A one-dimensional cluster A₃B with contact forces

The real line holds three bosons A of mass 1 and one particle B of mass 1. H = Σpᵢ²/2mᵢ + Σgᵢⱼδ(xᵢ − xⱼ) over six pairs (ħ = 1), where g(AA) = −1 and g(AB) = −3. Is A₃B stable, and where is the bottom E of its spectrum?

Decimal bounds, including those on the margin of stability, are rounded outwards (lower ones down, upper ones up). Percentages come from the printed bounds.

A pair of reduced mass μ has the cusp exp(−κ|x|), with κ = −μg: κ(AA) = 1 × 1/2 = 1/2 and κ(AB) = 3 × 1/2 = 3/2. So A₂ is bound at −½ × 1/2 × 1 = −1/4 and AB is bound at −½ × 3/2 × 3 = −9/4.

Hall–Post: the internal kinetic energy is the sum of the pairs' relative ones with weights (mᵢ + mⱼ)/4, and each weight divides that pair's energy. That gives E ≥ −3 × (1/4)/(1/2) − 3 × (9/4)/(1/2) = −15.

Barta: E is at least the least Hψ/ψ of any positive ψ. The product ψ of the six cusps cancels every δ, and decays in each gap at the rate a = Σκ of the pairs spanning it. With vᵢ = −∂ᵢ ln ψ/mᵢ, the two orderings up to reflection have
ordering | a | v | Hψ/ψ = −Σ½mv² | probability
AAAB | 5/2, 4, 9/2 | −5/2, −3/2, −1/2, 9/2 | −25/8 − 9/8 − 1/8 − 81/8 = −29/2 | 5/14
AABA | 5/2, 4, 5/2 | −5/2, −3/2, 3/2, 5/2 | −25/8 − 9/8 − 9/8 − 25/8 = −17/2 | 9/14
The least value, in AAAB, proves E ≥ −29/2 = −14.5000. The probabilities go as 1/Πa, and averaging gives E ≤ −149/14 ≤ −10.6428.

The v need not be a gradient. Squaring ∂ᵢ + mᵢvᵢ proves E ≥ −max Σ½mv² whenever the separation speeds of two neighbours, before and after their exchange, add up to at least −2g: 2 for AA and 6 for AB. The optimum rounds to this, with v reversed and negated in mirror images.
ordering | v | Σ½mv²
AAAB | −2.28, −1.28, −0.28, 3.86 | 10.9074
AABA | −2.72, −1.72, 1.28, 3.14 | 10.9274
In AABA, for instance, AA has 2 × 1 = 2, AB has 3 + 3 = 6 with ABAA and BA has 1.86 + 4.14 = 6 with AAAB. Hence E ≥ −10.9274.

For an upper bound, let the rate in a gap depend freely on the two groups that it separates: a = 2.7 for A–A₂B, 4.1 for B–A₃ and 4.1 for A₂–AB.
ordering | probability | v | Σ½mv² | contacts Σga
AAAB | 0.3971 | −2.7, −1.4, 0, 4.1 | 13.03 | −2.7 − 4.1 − 12.3 = −19.1
AABA | 0.6029 | −2.7, −1.4, 1.4, 2.7 | 9.250 | −2.7 − 12.3 − 8.1 = −23.1
The unrounded entries give E ≤ −10.7608, and sums of 3, 8 and 24 such functions, with identical particles told apart and then symmetrized, give −10.7991, −10.8126 and −10.8168 (1.2 s).

Against E ≤ −10.8168, relative gaps are 39% for Hall–Post, 34% for Barta and 0.94% for the unrounded v, whose bound is −10.9184 (70 ms). Uncertified, the optimum's multipliers (and the trial state) give probability 0.551 (0.585) to AABA and 0.449 (0.415) to AAAB, while ⟨δ⟩ is 1.38 (1.42) for AA and 1.97 (1.93) for AB.

The same bound on the fragments gives thresholds of at least −5.8196 for A + A₂B, −5/2 for A₂ + AB and −1 for B + A₃. So A₃B is stable, by at least 4.9972, or about 46% of |E|.